Where Temple's bound loses for ¹Σg⁺, ³Σu⁺ and ¹Σu⁺ in He₃⁴⁺ (line, R = 1.25 bohr)

Two electrons move in the continuum around fixed nuclei: He(1), He(2) and He(3) lie on a line in that order, with spacing R, where R = 1.25. In atomic units Ĥ = h₁ + h₂ + 1/r₁₂, with h = −∇²/2 − 2/r_He(1) − 2/r_He(2) − 2/r_He(3). Energies omit the nuclear repulsion, 2·4/1.25 + 4/2.5 = 8. The point group is D∞h, of whose rotations about the z axis only multiples of 45° are used to sort the states. In each of the sectors ¹Σg⁺ (totally symmetric), ³Σu⁺ (transforming like z) and ¹Σu⁺, the levels are E₀ ≤ E₁ ≤ …, with each multiplet counted once. How is a trial function's residual spread over kinetic energy, and what does weighting it gain?

Bounds are rounded outwards (lower ones and ρ down, upper ones up), and gaps and percentages come from the printed numbers. Gaps, w and w·m are rounded up, and shares of ‖r‖² down.

Certified lower bounds on the levels of h include −5.338 (1σg), −4.321 (1σu), −3.458 (2σg) and −1.792 (2σu). Their sums bound the levels of Ĥ, as the repulsion is positive. Bazley's projection, 1/r₁₂ ≥ (Q r₁₂ Q)⁻¹ with Q spanned by the pairs of 43 orbitals, restores part of it:

sector | some low configurations without repulsion | Bazley's E₀ ≥ | Bazley's E₁ ≥
¹Σg⁺ | (1σg)² −10.676, 1σg 2σg −8.796, (1σu)² −8.642 | −9.667 | −8.064
³Σu⁺ | 1σg 1σu −9.659, 1σu 2σg −7.779, 1σg 2σu −7.130 | −9.046 | −7.237
¹Σu⁺ | 1σg 1σu −9.659, 1σu 2σg −7.779, 1σg 2σu −7.130 | −8.713 | −6.789

For a normalized ψ of K symmetrized correlated Gaussians, λ = ⟨Ĥ⟩ is an upper bound and r = (Ĥ − λ)ψ is the residual. If λ < ρ ≤ E₁, then (Ĥ − E₀)(Ĥ − ρ) ≥ 0, which gives Temple's E₀ ≥ λ − ‖r‖²/(ρ − λ). Even with half its kinetic energy, h is certified to stay above −7.6. So with T the electrons' kinetic energy and any s > 0, Ĥ + c ≥ (T + s)/2 for c = 15.2 + s/2. Dividing the product by Ĥ + c discounts the residual's short wavelengths, and gives the weighted bound E₀ ≥ λ − μ(ρ + c)/(ρ − λ) for a certified μ ≥ 2⟨r|(T + s)⁻¹|r⟩. Both norms are rounded up far enough to cover the rounding of λ.

Both norms come from m(t) = ⟨r|exp(−tT)|r⟩, in which kinetic energies above about 1/t are damped: ‖r‖² = m(0), and μ must be at least 2∫exp(−st)m(t)dt over t > 0. That integrand is convex, so trapezoids overestimate it, and any μ ≥ Σ w·m will do. The weight w is exp(−st) times the lengths of the intervals beside t, with 2/s for the unbounded one. Each sector's first table has m for several bases, and that sum for the largest, all rounded up. Its second compares some smaller bases' gaps with their error, estimated by the height δ of their λ above the best one.

¹Σg⁺ has ρ = −8.064, s = 2 and c = 16.2:

t | m, K = 16 | m, K = 64 | m, K = 256 | w | w·m
0 | 3.47 | 0.512 | 0.0923 | 1.00×10⁻⁶ | 9.23×10⁻⁸
1×10⁻⁶ | not computed | not computed | 0.00787 | 5.00×10⁻⁶ | 3.94×10⁻⁸
5×10⁻⁶ | not computed | not computed | 0.00232 | 1.90×10⁻⁵ | 4.41×10⁻⁸
2×10⁻⁵ | not computed | 0.0869 | 0.000859 | 9.50×10⁻⁵ | 8.17×10⁻⁸
0.0001 | not computed | 0.0357 | 0.000273 | 0.000480 | 1.32×10⁻⁷
0.0005 | 0.923 | 0.0117 | 0.000101 | 0.00190 | 1.92×10⁻⁷
0.002 | 0.357 | 0.00396 | 3.95×10⁻⁵ | 0.00947 | 3.75×10⁻⁷
0.01 | 0.108 | 0.000926 | 1.11×10⁻⁵ | 0.0471 | 5.23×10⁻⁷
0.05 | 0.0175 | 0.000157 | 1.88×10⁻⁶ | 0.172 | 3.24×10⁻⁷
0.2 | 0.00267 | 2.06×10⁻⁵ | 2.13×10⁻⁷ | 0.637 | 1.36×10⁻⁷
1 | 0.000282 | 1.76×10⁻⁶ | 6.96×10⁻⁹ | 0.244 | 1.70×10⁻⁹

The sum is at most 1.95×10⁻⁶. With μ = 1.95×10⁻⁶ and λ = −9.6233591 the gap is 1.95×10⁻⁶·8.136/1.5593591 ≤ 0.0000102, against Temple's 0.0923/1.5593591 ≤ 0.0592. So E₀ ∈ [−9.6233693, −9.6233591].

K | λ | δ | ‖r‖² | μ | Temple gap/δ | weighted gap/δ
2 | −9.342 | 0.281 | 9.99 | 0.491 | 28 | 11
4 | −9.528 | 0.0954 | 7.92 | 0.181 | 57 | 11
8 | −9.592 | 0.0314 | 5.53 | 0.0674 | 115 | 11
16 | −9.6169 | 0.00646 | 3.47 | 0.0168 | 346 | 14
64 | −9.623295 | 6.41×10⁻⁵ | 0.512 | 0.000180 | 5123 | 15

³Σu⁺ has ρ = −7.237, s = 5 and c = 17.7:

t | m, K = 16 | m, K = 64 | m, K = 256 | w | w·m
0 | 2.78 | 0.512 | 0.0809 | 1.00×10⁻⁶ | 8.09×10⁻⁸
1×10⁻⁶ | not computed | not computed | 0.00313 | 5.00×10⁻⁶ | 1.57×10⁻⁸
5×10⁻⁶ | not computed | not computed | 0.000773 | 1.90×10⁻⁵ | 1.47×10⁻⁸
2×10⁻⁵ | not computed | 0.0662 | 0.000328 | 9.50×10⁻⁵ | 3.12×10⁻⁸
0.0001 | 1.24 | 0.0208 | 0.000148 | 0.000480 | 7.11×10⁻⁸
0.0005 | 0.480 | 0.00596 | 5.74×10⁻⁵ | 0.00190 | 1.10×10⁻⁷
0.002 | 0.176 | 0.00204 | 2.30×10⁻⁵ | 0.00941 | 2.17×10⁻⁷
0.01 | 0.0526 | 0.000529 | 6.26×10⁻⁶ | 0.0457 | 2.87×10⁻⁷
0.05 | 0.0100 | 8.75×10⁻⁵ | 9.94×10⁻⁷ | 0.148 | 1.48×10⁻⁷
0.2 | 0.00138 | 1.14×10⁻⁵ | 1.11×10⁻⁷ | 0.203 | 2.26×10⁻⁸

The sum is at most 9.99×10⁻⁷. With μ = 9.99×10⁻⁷ and λ = −9.03754830 the gap is 9.99×10⁻⁷·10.463/1.80054830 ≤ 0.00000581, against Temple's 0.0809/1.80054830 ≤ 0.0450. So E₀ ∈ [−9.03755411, −9.03754830].

K | λ | δ | ‖r‖² | μ | Temple gap/δ | weighted gap/δ
4 | −8.945 | 0.0925 | 8.39 | 0.158 | 53 | 10
8 | −9.015 | 0.0225 | 5.38 | 0.0422 | 134 | 11
16 | −9.0340 | 0.00355 | 2.78 | 0.00761 | 436 | 12
32 | −9.03708 | 0.000468 | 1.26 | 0.00115 | 1496 | 14
64 | −9.037512 | 3.63×10⁻⁵ | 0.512 | 9.66×10⁻⁵ | 7834 | 15

¹Σu⁺ has ρ = −6.789, s = 5 and c = 17.7:

t | m, K = 16 | m, K = 64 | m, K = 256 | w | w·m
0 | 3.61 | 0.614 | 0.0863 | 1.00×10⁻⁶ | 8.63×10⁻⁸
1×10⁻⁶ | not computed | not computed | 0.00569 | 5.00×10⁻⁶ | 2.85×10⁻⁸
5×10⁻⁶ | not computed | not computed | 0.00166 | 1.90×10⁻⁵ | 3.16×10⁻⁸
2×10⁻⁵ | not computed | 0.110 | 0.000642 | 9.50×10⁻⁵ | 6.10×10⁻⁸
0.0001 | not computed | 0.0382 | 0.000242 | 0.000480 | 1.17×10⁻⁷
0.0005 | 0.859 | 0.0119 | 8.90×10⁻⁵ | 0.00190 | 1.70×10⁻⁷
0.002 | 0.283 | 0.00374 | 3.71×10⁻⁵ | 0.00941 | 3.50×10⁻⁷
0.01 | 0.0850 | 0.000945 | 1.03×10⁻⁵ | 0.0457 | 4.71×10⁻⁷
0.05 | 0.0163 | 0.000159 | 1.37×10⁻⁶ | 0.148 | 2.03×10⁻⁷
0.2 | 0.00205 | 1.82×10⁻⁵ | 1.26×10⁻⁷ | 0.203 | 2.56×10⁻⁸

The sum is at most 1.55×10⁻⁶. With μ = 1.55×10⁻⁶ and λ = −8.67327680 the gap is 1.55×10⁻⁶·10.911/1.88427680 ≤ 0.00000898, against Temple's 0.0863/1.88427680 ≤ 0.0459. So E₀ ∈ [−8.67328578, −8.67327680].

K | λ | δ | ‖r‖² | μ | Temple gap/δ | weighted gap/δ
2 | −8.330 | 0.343 | 11.2 | 0.510 | 21 | 11
4 | −8.577 | 0.0963 | 9.51 | 0.181 | 55 | 11
8 | −8.646 | 0.0273 | 5.80 | 0.0513 | 114 | 11
16 | −8.6675 | 0.00578 | 3.61 | 0.0129 | 332 | 13
64 | −8.673211 | 6.58×10⁻⁵ | 0.614 | 0.000170 | 4952 | 15

At most 2.72 m(t) of ‖r‖² can lie at kinetic energies T < 1/t, so the rest lies higher. That share is shown for the largest basis, using a lower bound on its ‖r‖². The table also gives the factors by which the error and the two norms fall as K grows, and the enclosure's width relative to the ionization energy (the ion's ground energy, from a separate trial function, less this level's upper bound: −5.337 + 9.623 = 4.286 for ¹Σg⁺, −5.337 + 9.037 = 3.700 for ³Σu⁺, −5.337 + 8.673 = 3.336 for ¹Σu⁺).

sector | share of ‖r‖² | K | δ falls by | μ by | ‖r‖² by | width | seconds for the largest basis
¹Σg⁺ | 1 − 2.72·0.00787/0.0918 ≥ 76% at T > 1000000 | 8 → 64 | 490 | 374 | 11 | 0.00024% | 72
³Σu⁺ | 1 − 2.72·0.00313/0.0807 ≥ 89% at T > 1000000 | 16 → 64 | 98 | 79 | 5.4 | 0.00016% | 74
¹Σu⁺ | 1 − 2.72·0.00569/0.0861 ≥ 82% at T > 1000000 | 8 → 64 | 415 | 302 | 9.4 | 0.00027% | 74